Cutting the anion of anthraquinone into fragments: lower bounds in the Hubbard model

The neutral parent is C₁₄H₈O₂, with the SMILES O=C1c2ccccc2C(=O)c2ccccc21. Its 16 heavy atoms, numbered in that order, have one π orbital each, and the 18 bonds are 1–2–…–10, 11–12–13–14–15–16, 2–16, 3–8, 9–11 and 11–16. The Hamiltonian is H = −t Σ hᵢⱼ + Σ εᵢnᵢ + U Σ nᵢ↑nᵢ↓, where hᵢⱼ = Σσ (c†ᵢσ cⱼσ + h.c.) hops along a bond. Here t = 1 and U = 3, so energies are in units of t. The site energy εᵢ is −1 on oxygens 1 and 10, and 0 elsewhere.

We bound E₀, the lowest energy of this finite lattice model with 17 π electrons, using interacting pieces of at most six atoms.

Bounds are rounded outwards (lower ones down, upper ones up), unless marked “about”. Gaps and percentages come from the printed numbers.

From above, the best determinant found gives −10.719 and a matrix-product state of bond dimension 200 gives E₀ ≤ −12.519, with a hopping energy of −19.2. For a lower bound, put xᵢ = nᵢ − 1 and qᵢ = xᵢ²/2. Since Σxᵢ = 1, the on-site terms equal 3Σqᵢ − x₁ − x₁₀ − 0.5, and any multiple μ(Σxᵢ − 1) can be subtracted. If H is cut into pieces, E₀ is at least the sum of their lowest eigenvalues, each taken over all electron numbers N and spins S (Anderson's bound).

Start with the stars (an atom and its neighbours). A piece that lies inside a larger one is dropped. Each term is shared equally among those of the 14 pieces that contain it. Here μ = 0.6, which leaves a constant of 0.1. Like pieces share a row.

piece | how many | N, S | energy ≥
−h₁₂ − 0.5(h₂₃ + h₂,₁₆) + 3q₁ + q₂ + 0.75(q₃ + q₁₆) − 1.6x₁ − 0.2x₂ − 0.15(x₃ + x₁₆) | 2 | 5, 1/2 | −1.929
−0.5(h₂₃ + h₃₄ + h₃₈) + q₂ + q₄ + 0.75(q₃ + q₈) − 0.2(x₂ + x₄) − 0.15(x₃ + x₈) | 4 | 4, 1 | −1.244
−0.5(h₃₄ + h₄₅) + 0.75q₃ + q₄ + q₅ − 0.15x₃ − 0.2(x₄ + x₅) | 4 | 3, 1/2 | −0.940
−0.5(h₄₅ + h₅₆) + q₄ + q₅ + q₆ − 0.2(x₄ + x₅ + x₆) | 4 | 3, 1/2 | −0.911

So E₀ ≥ 0.1 − 2×1.929 − 4×1.244 − 4×0.940 − 4×0.911 = −16.138. The pieces' ground states disagree: ⟨h₃₄⟩ is 1.07 in {2, 3, 4, 8} but 1.37 in {3, 4, 5} (the symmetry-averaged trial state has 1.04), and ⟨q₂⟩ is 0.090 in {2, 3, 4, 8} but 0.215 in {1, 2, 3, 16} (the trial state has 0.176). Moving a little of a term to the piece where it contributes the higher energy raises the sum.

The next table tunes the shares, then adds a free-electron piece that spans the whole graph (its minimum is −Σ|one-electron levels|), and then lets overlapping pieces trade terms Sᵢ·Sⱼ, xᵢxⱼ and longer hops that cancel in the sum. Each entry has its own tuned μ. A linking piece is a bond that those rings miss, with its neighbours if that makes at most six.

pieces | how many | atoms in each | equal | tuned | free piece | trades | gap/hopping energy | seconds
bonds | 18 | 2 | −25.82 | −25.74 | −18.47 | −18.47 | 31% | 1.2
stars | 14 | 3–4 | −16.06 | −14.64 | −14.64 | −14.59 | 11% | 1.4
connected triples | 26 | 3 | −17.94 | −16.85 | −15.79 | −15.60 | 16% | 1.7
hexagons with linking pieces | 5 | 4–6 | −15.03 | −14.28 | −14.16 | −14.04 | 7.9% | 12
connected sets of four | 44 | 4 | −17.98 | −14.38 | −14.38 | −13.92 | 7.3% | 14
bonds with all their neighbours | 16 | 4–6 | −15.98 | −14.12 | −14.12 | −13.49 | 5.1% | 22

For the bonds with all their neighbours, the three steps remove 54%, 0% and 18% of the equal shares' gap. The connected sets of four end above the hexagons with linking pieces, although the latter have up to six atoms. Without the free piece, the tuned bonds do worse than simply dropping U, which gives about −24.23.

Here is a whole certificate on the bonds with all their neighbours, with the shares from the column “tuned” rounded. Here μ = 0.41, which leaves a constant of −0.09. Copies are images under the symmetries of H. A piece's slack is its mean in the symmetry-averaged trial state less its bound.

piece | copies | N, S | energy ≥ | slack
−0.5h₁₂ − 0.64h₂₃ − 0.25h₂,₁₆ − 0.43h₃₄ − 0.37h₃₈ + 1.5q₁ + 1.51q₂ + 1.96q₃ + 0.31q₄ + 0.13q₈ + 0.12q₁₆ − 0.705x₁ − 0.205x₂ − 0.18x₃ − 0.07x₄ − 0.03x₈ + 0.02x₁₆ | 4 | 7, 1/2 | −1.636 | 0.184
−0.02(h₂₃ + h₃₈ + h₄₅) − 0.04h₃₄ + 0.1(q₃ + q₄) + 0.02q₅ + 0.01q₈ − 0.01(x₃ + x₄) | 4 | 5, 1/2 | −0.080 | 0.012
−0.09(h₂₃ + h₈₉) − 0.12(h₃₄ + h₇₈) − 0.22h₃₈ − 0.01(q₂ + q₉) + 0.56(q₃ + q₈) + 0.08(q₄ + q₇) − 0.05(x₃ + x₈) − 0.01(x₄ + x₇) | 2 | 6, 0 | −0.486 | 0.070
−0.41h₃₄ − 0.89h₄₅ − 0.42h₅₆ + 0.12q₃ + 2.44q₄ + 2.21q₅ + 0.35q₆ − 0.16x₃ − 0.27x₄ − 0.21x₅ − 0.15x₆ | 4 | 4, 0 | −1.411 | 0.160
−0.09(h₄₅ + h₆₇) − 0.16h₅₆ + 0.07(q₄ + q₇) + 0.42(q₅ + q₆) − 0.05(x₄ + x₅ + x₆ + x₇) | 2 | 5, 1/2 | −0.287 | 0.030

So E₀ ≥ −0.09 − 4×1.636 − 4×0.080 − 2×0.486 − 4×1.411 − 2×0.287 = −14.144. The slacks of all copies add up to 1.624, which is this certificate's gap up to rounding, and 45% of that lies in the piece on {1, 2, 3, 4, 8, 16} and its images. The best entry in the table of all the cuts gives −13.49 ≤ E₀ ≤ −12.519.